Glauber dynamics of the Ising antiferromagnet on the three-leg tube

Every site of the three-leg tube (each site has 2 leg bonds and 2 rung bonds) has a spin + or −. A configuration's weight has a factor 9/10 per leg bond with equal spins and 2/5 per rung bond with equal spins. At rate 1 each site is redrawn given the rest. Bound the generator's least nonzero decay rate Δ, for all large periodic systems whose length is a multiple of 6 cells.

All bounds and ranges are rounded outwards (lower limits down, upper ones up). The percentage width comes from the printed bounds.

Dobrushin's bound. A one-site difference between two coupled copies heals at rate 1. It spreads to a neighbour no faster than its influence, the total variation by which it changes that neighbour's law. So Δ ≥ 1 − Σ influence. Throughout, outside neighbours are treated as independent, even if shared or adjacent, which only adds cases. A site's law, as one neighbour (the partner) changes, with one row for each value of its odds:
other neighbours | odds +:− without the partner | P(+) if the partner is +, − | influence (decimals rounded up)
leg bond:
leg +, rung ++ | 18:125 | 81/706, 4/29 | 475/20474
leg +, rung +− | 9:10 | 81/181, 1/2 | 19/362
leg +, rung −− | 45:8 | 81/97, 25/29 | 76/2813
leg −, rung ++ | 8:45 | 4/29, 16/97 | 76/2813
leg −, rung +− | 10:9 | 1/2, 100/181 | 19/362
leg −, rung −− | 125:18 | 25/29, 625/706 | 475/20474
rung bond:
leg ++, rung + | 81:250 | 81/706, 81/181 | 0.3328
leg ++, rung − | 81:40 | 81/181, 81/97 | 0.3876
leg +−, rung + | 2:5 | 4/29, 1/2 | 21/58
leg +−, rung − | 5:2 | 1/2, 25/29 | 21/58
leg −−, rung + | 40:81 | 16/97, 100/181 | 0.3876
leg −−, rung − | 250:81 | 100/181, 625/706 | 0.3328
With the largest influences rounded up, 1 − (2·19/362 + 2·0.3876) gives Δ ≥ 0.119.

Pairs. Minus the generator is a sum H of projectors hₓ = 1 − (conditional average over site x), which commute unless adjacent, so H² ≥ H + Σ{h,h′} over bonds. Also {h,h′} ≥ −c(h + h′), with c the two sites' maximal correlation given the rest. The largest distinct values:
bond | their odds without each other | joint weights | c²
leg | 9:10, 9:10 | [[81,100], [100,100]] | 1900²/(181·200·181·200) = 361/131044
rung | 81:40, 81:40 | [[6561,8100], [8100,1600]] | 0.1502
So the largest c on each bond equals the largest influence, and this gains nothing on Dobrushin.

The coefficient of h may depend on the other sites, which h leaves alone. An exact check shows {h,h′} + ah + a′h′ ≥ 0 with these a, listed by the site's odds without its partner, for partner +, −:
leg bond: 18:125 → 0.024, 0.024; 45:8 → 0.026, 0.035; 125:18 → 0.024, 0.024; 9:10 → 0.053, 0.053; 10:9 → 0.053, 0.053; 8:45 → 0.035, 0.026
rung bond: 81:250 → 0.387, 0.322; 250:81 → 0.322, 0.387; 81:40 → 0.394, 0.384; 2:5 → 0.381, 0.357; 5:2 → 0.357, 0.381; 40:81 → 0.384, 0.394
Over its bonds, a site's a add up, for example, to 2·0.053 + 0.322 + 0.394 = 0.822 amid leg ++, rung +−; 0.024 + 0.035 + 2·0.381 = 0.821 amid leg +−, rung ++; 0.053 + 0.053 + 0.357 + 0.357 = 0.82 amid leg +−, rung +−; 2·0.026 + 2·0.384 = 0.82 amid leg ++, rung −−; 0.035 + 0.024 + 2·0.381 = 0.821 amid leg +−, rung −−; 2·0.026 + 2·0.384 = 0.82 amid leg −−, rung ++; 2·0.053 + 0.322 + 0.394 = 0.822 amid leg −−, rung +−. The largest possible sum is 0.822, so Δ ≥ 0.178.

Clusters. A semidefinite program shares the products in H² among the bonds and the connected sets of k sites, so that each set's Σb{h,h′} + Σah is ≥ 0 for every boundary. Then Δ ≥ 1 − Σa, summed over the sets that contain a site.
k | shapes | boundary cases | Δ ≥ (each a constant) | Δ ≥ (each a depends on the neighbours) | unknowns in the latter | seconds
2 | 2 | 42 | 0.119 | 0.180 | 24 | 0.05
3 | 3 | 259 | 0.539 | 0.5469 | 100 | 0.8
4 | 7 | 1645 | 0.5482 | 0.5516 | 273 | 37
Without the positive products of non-neighbours, k = 4 gives 0.5480.

Upper bound. Δ ≤ ⟨H²⟩/⟨H⟩ for any test function. Take Σεₓuₓ, with u = 1, −1 on +, − and ε having phases in multiples of π/3 whose differences have mean cosine −1 on leg bonds and −1/2 on rung bonds (averaging over the pattern's symmetric images gives every such bond that mean). With dₓ = hₓuₓ, the ratio is 1 + 2Σ_bonds Re(ε*ε′)⟨dd′⟩/Σ_sites |ε|²⟨d²⟩. Each average lies between its extremes over all boundary conditions of a surrounding patch:
patch | ⟨d²⟩ | ⟨dd′⟩ leg | ⟨dd′⟩ rung | Δ ≤
8 sites (0.02 s) | 0.801 to 0.804 | 0.0338 to 0.0342 | 0.2888 to 0.2894 | 0.5568
10 sites (0.02 s) | 0.80285 to 0.80294 | 0.0339 to 0.0342 | 0.2889 to 0.28895 | 0.5558
14 sites (0.04 s) | 0.802899 to 0.80291 | 0.034055 to 0.034057 | 0.288925 to 0.288927 | 0.5554
20 sites (1 s) | 0.802906 to 0.802907 | 0.034056 to 0.034057 | 0.288926 to 0.288927 | 0.5554
Per cell, the last is 1 + (−6·0.034056 − 3·0.288926)/(3·0.802907). So 0.5516 ≤ Δ ≤ 0.5554, a width of 0.68% of the upper bound.